Spin-3/2 Ising model on the oblique lattice, with J₁, J₂, J₃, J₄ and D

The infinite oblique lattice consists of the integer points (x, y), with metric R² = 3x² + 2xy + 4y². Each site has a doubled spin S = ±1 or ±3, and H = Σ J SᵢSⱼ + Σ D Sᵢ², counting each pair once, with couplings labelled by symmetry class.

class | R² | example | pairs per site
1 | 3 | (0,0) to (1,0) | 1
2 | 4 | (0,0) to (0,1) | 1
3 | 5 | (1,0) to (0,1) | 1
4 | 9 | (0,0) to (1,1) | 1

Bound the ground-state energy per site, E₀, for (J₁, J₂, J₃, J₄, D) = (4, −1, −4, 4, 2), (5, 4, 3, 1, 6), (3, 2, 3, −3, 5) and (10, 7, 6, 1, 11).

With spatial averages Q = ⟨S²⟩ and C = ⟨SᵢSⱼ⟩, the energy per site is E = J₁C₁ + J₂C₂ + J₃C₃ + J₄C₄ + DQ. An inequality that holds in every state of a small cluster can be averaged over all the cluster's symmetry images. That makes it a linear constraint on these moments in any configuration, periodic or not. Below, a, b, c, … are the values on a cluster's sites, in order, and brackets give the classes of their pairs. Each step adds a constraint that the last optimum violates, and minimizes E again. The steps were picked from a wider search, with the final certificate known.

For (4, −1, −4, 4, 2), E = 2Q + 4C₁ − C₂ − 4C₃ + 4C₄. Term by term, E ≥ −115 at the moments (Q, C₁, C₂, C₃, C₄) = (1, −9, 9, 9, −9).
On the pair a (0,0), b (1,1) [in class 4], ⟨(a+b)²⟩ = 2Q + 2C₄, so L₁ = Q + C₄ ≥ 0. It was −8 at the last optimum; now linear programming gives E ≥ −99 at (9, −9, 9, 9, −9).
On the triangle a (0,0), b (1,0), c (0,1) [ab in class 1; ac in 2; bc in 3], ⟨(a+2b−2c)²⟩ = 9Q + 4C₁ − 4C₂ − 8C₃ ≥ 1, as the sum is odd, so L₂ = −1 + 9Q + 4C₁ − 4C₂ − 8C₃ ≥ 0. It was −64; now E ≥ −83 at (9, −9, −7, 9, −9).
On (0,0), (1,0), (1,1) [ab in 1; bc in 2; ac in 4], (3a+b+3c)² ≥ 1 gives L₃ = −1 + 19Q + 6C₁ + 6C₂ + 18C₄ ≥ 0. It was −88; now E ≥ −205/3 at (9, −9, 23/3, 5/3, −9).
On the sites of L₂, (a+b−c)² ≥ 1 gives L₄ = −1 + 3Q + 2C₁ − 2C₂ − 2C₃ ≥ 0. It was −32/3; now E ≥ −583/9 at (9, −9, −3, 7, −49/9).
On the sites of L₃, (2a+b+2c)² ≥ 1 gives L₅ = −1 + 9Q + 4C₁ + 4C₂ + 8C₄ ≥ 0. It was −104/9; now E ≥ −190/3 at (9, −14/3, 4/3, 7, −25/3).
On the sites of L₂, ab − ac − bc ≥ −9 in all 4³ states, so L₆ = 9 + C₁ − C₂ − C₃ ≥ 0. It was −4; now E ≥ −169/3 at (9, −5/3, −5/3, 9, −25/3).
On the sites of L₃, ab + ac + bc ≥ −9 in all 4³ states, so L₇ = 9 + C₁ + C₂ + C₄ ≥ 0. It was −8/3; now E ≥ −54 at (9, 0, 0, 9, −9).
The certificate is E + 54 = 2L₁ + (5/2)L₆ + (3/2)L₇ + (3/2)(9 − C₃) + (1/2)(9 + C₄), in which no term is negative. From above, a search of periodic cells suggests S = −3 where x + y ≡ 0, 1 mod 4; otherwise S = +3 (4-site cell). Per cell SᵢSⱼ sums to 0 over 4, 0 over 4, 36 over 4 and −36 over 4 pairs, which matches the optimum, so E₀ = −54.
Relative to the ordering energy (a uniformly random configuration’s energy minus this one’s), 10 + 54 = 64, the gap went 95%, 70%, 45%, 22%, 17%, 15%, 3.6%, 0, and dropping one constraint reopens it to 1.3% (L₁), 11% (L₆) or 3.6% (L₇). For general couplings the multipliers are D on L₁, (J₁ − J₂)/2 on L₆, (J₁ + J₂)/2 on L₇, (J₂ − J₁ − 2J₃)/2 on (9 − C₃) and (2J₄ − J₁ − J₂ − 2D)/2 on (9 + C₄). Varying J₄ alone, the proof holds for J₄ ≥ 7/2.

For (5, 4, 3, 1, 6), E = 6Q + 5C₁ + 4C₂ + 3C₃ + C₄. With L₁ to L₇, E ≥ −93 at (1, −9, −9, −9, 9).
On (0,0), (1,0) [in class 1], ⟨(a+b)²⟩ = 2Q + 2C₁, so L₈ = Q + C₁ ≥ 0. It was −8; now E ≥ −58 at (1, −1, −9, −9, 4).
On (1,0), (0,1) [in class 3], ⟨(a+b)²⟩ = 2Q + 2C₃, so L₉ = Q + C₃ ≥ 0. It was −8; now E ≥ −45 at (9, −9, −9, −9, 9).
On the sites of L₂, (a+b+c)² ≥ 1 gives L₁₀ = −1 + 3Q + 2C₁ + 2C₂ + 2C₃ ≥ 0. It was −28; now E ≥ −63/11 at (39/11, −39/11, −74/11, 60/11, 14/11).
On the sites of L₃, (2a+2b+c)² ≥ 1 gives L₁₁ = −1 + 9Q + 8C₁ + 4C₂ + 4C₄ ≥ 0. It was −212/11; now E ≥ −19/5 at (37/5, −37/5, −9, 29/5, 37/5).
On the parallelogram a (0,0), b (1,0), c (0,1), d (1,1) [ab, cd in 1; ac, bd in 2; bc in 3; ad in 4], ⟨(a+b+c+d)²⟩ = 4Q + 4C₁ + 4C₂ + 2C₃ + 2C₄, so L₁₂ = 2Q + 2C₁ + 2C₂ + C₃ + C₄ ≥ 0. It was −24/5; now E ≥ 1 at (1, −1, −1, 1, 1).
The certificate is E − 1 = L₈ + L₁₀ + L₁₂. Take S = −1 where x + y ≡ 0 mod 2; otherwise S = +1 (2-site cell). Per cell SᵢSⱼ sums to −2 over 2, −2 over 2, 2 over 2 and 2 over 2 pairs, which matches the optimum, so E₀ = 1.
Relative to the ordering energy, 30 − 1 = 29, the gap went 324%, 203%, 159%, 23%, 17%, 0, and dropping one constraint reopens it to 9.2% (L₈), 34% (L₁₀) or 17% (L₁₂). The simpler choice of S = −3 everywhere has moments (9, 9, 9, 9, 9), so the certificate's nonzero terms are L₈ = 18, L₁₀ = 80 and L₁₂ = 72, and it lies 18 + 80 + 72 = 170 above the lower bound.

For (3, 2, 3, −3, 5), E = 5Q + 3C₁ + 2C₂ + 3C₃ − 3C₄. With L₁ to L₁₂, E ≥ −26 at (1, −1, 1, −1, 9).
On the sites of L₁, ⟨(a−b)²⟩ = 2Q − 2C₄, so L₁₃ = Q − C₄ ≥ 0. It was −8, but (9, −9, 5, −9, 9) still reaches −26.
On the sites of L₃, (3a+b−3c)² ≥ 1 gives L₁₄ = −1 + 19Q + 6C₁ − 6C₂ − 18C₄ ≥ 0. It was −76; now E ≥ −59/3 at (9, −8/3, −4/3, −9, 9).
On the sites of L₂, (a+2b+2c)² ≥ 1 gives L₁₅ = −1 + 9Q + 4C₁ + 4C₂ + 8C₃ ≥ 0. It was −8; now E ≥ −56/3 at (9, −11/3, −7/3, −7, 9).
On the sites of L₂, ab + ac + bc ≥ −9 in all 4³ states, so L₁₆ = 9 + C₁ + C₂ + C₃ ≥ 0. It was −4; now E ≥ −115/9 at (19/3, −22/9, −14/9, −5, 19/3).
On the sites of L₃, 3a² + 3c² + 2ab − 6ac − 2bc ≥ 0 in all 4³ states, so L₁₇ = 3Q + C₁ − C₂ − 3C₄ ≥ 0. It was −8/9; now E ≥ −37/3 at (19/3, −2, −2, −5, 19/3).
On a (1,0), b (2,0), c (0,1), d (1,1), e (0,2), add these lines, whose means follow the arrows:
  9d² + 3(b² + e²) → 15Q
  9cd + 8ab → 17C₁
  9ad + 8ce → 17C₂
  12(bd + de) + ac → 25C₃
Over 4⁵ states the least sum is −90, so L₁₈ = 90 + 15Q + 17C₁ + 17C₂ + 25C₃ ≥ 0. It was −8; now E ≥ −71/6 at (19/3, −5/2, −5/2, −4, 19/3).
The certificate is E + 71/6 = (17/48)L₁₀ + (3/2)L₁₃ + (35/48)L₁₆ + (1/2)L₁₇ + (1/16)L₁₈. Take S = −3 where x − y ≡ 0 mod 3; S = +3 for 1; otherwise S = −1 (3-site cell). Per cell SᵢSⱼ sums to −9 over 3, −9 over 3, −9 over 3 and 19 over 3 pairs, and the moments are (19/3, −3, −3, −3, 19/3), so −71/6 ≤ E₀ ≤ −34/3. The gap, (1/16)·8 = 1/2, comes from L₁₈ = 8. The search did not close it.
Relative to the ordering energy, 25 + 34/3 = 109/3, the gap went 40%, 40%, 23%, 20%, 4.0%, 2.8%, 1.4%, and dropping one constraint widens it to 4.4% (L₁₀), 13% (L₁₃), 9.4% (L₁₆), 2.6% (L₁₇) or 2.8% (L₁₈). The simpler choice of S = −3 where x + y ≡ 0 mod 2; otherwise S = +3 (2-site cell) has moments (9, −9, −9, 9, 9), so the certificate's nonzero terms are L₁₀ = 8 and L₁₈ = 144, and it lies (17/48)·8 + (1/16)·144 = 71/6 above the lower bound.

For (10, 7, 6, 1, 11), E = 11Q + 10C₁ + 7C₂ + 6C₃ + C₄. With L₁ to L₁₈, E ≥ −7 at (19/3, −19/3, −7/3, −1/3, 5).
On the sites of L₂, (2a+2b+c)² ≥ 1 gives L₁₉ = −1 + 9Q + 8C₁ + 4C₂ + 4C₃ ≥ 0. It was −16/3; now E ≥ −3 at (19/3, −5, −5, 1, 19/3).
On a cluster of 5 sites, optimized weights (not listed), checked on all 4⁵ states, give L₂₀ = −1 + 14Q + 13C₁ + 11C₂ + 8C₃ + 3C₄ ≥ 0. It was −16/3; now E ≥ −11/9 at (19/3, −5, −7/3, −5/3, 49/9).
On the parallelogram a (0,0), b (1,0), c (0,1), d (1,1) [ab, cd in 1; bc in 3; ad in 4], a² + b² + c² + d² + 2ab − 2ad + 2bc + 2cd ≥ −8 in all 4⁴ states, so L₂₁ = 4 + 2Q + 2C₁ + C₃ − C₄ ≥ 0. It was −4/9; now E ≥ −1 at (29/5, −23/5, −11/5, −7/5, 5).
The certificate is E + 1 = (1/4)L₁₀ + (1/4)L₁₉ + (1/2)L₂₀ + (1/2)L₂₁. Take S = −1 where 2x + y ≡ 0, 2 mod 10; S = +1 for 5, 7; S = −3 for 3, 6, 9; otherwise S = +3 (10-site cell). Per cell SᵢSⱼ sums to −46 over 10, −18 over 10, −18 over 10 and 46 over 10 pairs, and the moments are (29/5, −23/5, −9/5, −9/5, 23/5), so E₀ = −1.
Relative to the ordering energy, 55 + 1 = 56, the gap went 11%, 3.6%, 0.40%, 0, and dropping one constraint reopens it to 0.66% (L₁₀), 1.2% (L₁₉), 3.6% (L₂₀) or 0.40% (L₂₁). The simpler choice of S = −1 where x + y ≡ 0 mod 2; otherwise S = +1 (2-site cell) has moments (1, −1, −1, 1, 1), so the certificate's nonzero term is L₂₁ = 4, and it lies (1/2)·4 = 2 above the lower bound.

The searches whose results were kept took 0.6 s.